Bound states of a waveguide link with two leads

· · · · ↑ ·
· · A B C ·
· · · D · ·
· · · E · F
· G H I J K
← L · M · ·

A to M are unit squares. Each arrow continues its row or column to infinity. With hard walls, bound the eigenvalues λₙ of −∇² below the continuum.

Bounds are rounded outwards (lower ones down, upper ones up). Gaps and binding energies come from the printed numbers.

The leads are 1 wide, so the continuum's edge is π² = 9.869604. Hersch's method gives each shared border its own number p, and adds p∫ψ² over that border to the energy on one side and −p∫ψ² on the other, which changes nothing in total. Each piece then separates into intervals with these Robin coefficients at their ends (∞ at walls), and λ₁ is at least the lowest piece's level. The table gives each interval's two coefficients and its ground state, with rounded constants and coordinates measured within the piece, and adds up the exact levels, each rounded down.

piece | x ends: ground state | y ends: ground state | level ≥
A | (∞, −2): sinh(1.92x) | (∞, ∞): sin(πy) | −3.67 + 9.86 = 6.19
B | (2, 0.7): cos(1.41x − 0.96) | (0.8, ∞): sin(1.96(1−y)) | 2.00 + 3.83 = 5.83
C | (−0.7, ∞): sin(0.921(1−x)) | (∞, 1.99): sin(2.29y) | 0.84 + 5.22 = 6.06
D | (∞, ∞): sin(πx) | (−1.8, −0.8): cosh(1.97(1−y) − 0.43) | 9.86 − 3.90 = 5.96
E | (∞, ∞): sin(πx) | (−2, 1.8): cosh(2.00(1−y) + 1.5) | 9.86 − 4.02 = 5.84
F | (∞, ∞): sin(πx) | (−2, ∞): sinh(1.92(1−y)) | 9.86 − 3.67 = 6.19
G | (∞, −0.1): sin(1.50x) | (0.7, ∞): sin(1.92(1−y)) | 2.26 + 3.68 = 5.94
H | (0.1, −1.9): cosh(1.97x + 0.051) | (∞, ∞): sin(πy) | −3.88 + 9.86 = 5.98
I | (1.9, 1.9): cos(1.69x − 0.84) | (2, 2): cos(1.72y − 0.86) | 2.85 + 2.96 = 5.81
J | (−1.9, 0.8): cosh(1.93(1−x) + 0.44) | (∞, ∞): sin(πy) | −3.74 + 9.86 = 6.12
K | (−0.8, ∞): sin(0.759(1−x)) | (∞, 2): sin(2.29y) | 0.57 + 5.23 = 5.80
L | (1.99, ∞): sin(2.29(1−x)) | (∞, −0.7): sin(0.921y) | 5.22 + 0.84 = 6.06
M | (∞, ∞): sin(πx) | (∞, −2): sinh(1.92y) | 9.86 − 3.67 = 6.19

The leads at C and L, with p = −1.99, have π² − 1.99² ≥ 5.90. So λ₁ ≥ 5.80.

Cutting off a lead 1.5 widths down with a Robin wall of coefficient κ leaves a tail that costs at least its threshold minus κ². So λₙ is at least the smaller of that and the cut region's n-th level, which finite elements bound by Lehmann–Goerisch. The same functions, with tails that decay at the rate κ, give upper bounds. Binding is the edge minus the upper bound.

n | κ | lower | upper | binding/edge | gap/binding
1 | 1.828 | 6.52371 | 6.52402 | 33.9% | 0.0093%
2 | 1.478 | 7.68282 | 7.68328 | 22.2% | 0.021%
3 | 1.14 | 8.56755 | 8.56798 | 13.2% | 0.033%
4 | 0.5631 | 9.55230 | 9.55239 | 3.21% | 0.028%

Neumann cuts at the arrows' tails leave level 5 at or above 10.08, so exactly four levels lie below the edge. The maps give the trial probabilities in percent (uncertified), with the sign of ψ, or ± where both signs matter.

n = 1, with under 1% in the leads:
 · <1 <1 <1  ·
 ·  · <1  ·  ·
 ·  ·  8  · <1
 1  9 66  9 <1
<1  ·  7  ·  ·

n = 2, with 4% in the leads:
  ·  +6 +55 +21   ·
  ·   · +13   ·   ·
  ·   ·  +1   ·  <1
 <1  <1  <1  <1  <1
 <1   ·  <1   ·   ·

n = 3, with 14% in the leads:
  ·  <1  <1  <1   ·
  ·   ·  <1   ·   ·
  ·   ·  <1   ·  <1
+37  +8  −1  −1  <1
+39   ·  <1   ·   ·

n = 4, with 1% in the leads:
  ·  <1  <1  <1   ·
  ·   ·  <1   ·   ·
  ·   ·  −1   · +17
 <1  −1  −2 +21 +57
 <1   ·  <1   ·   ·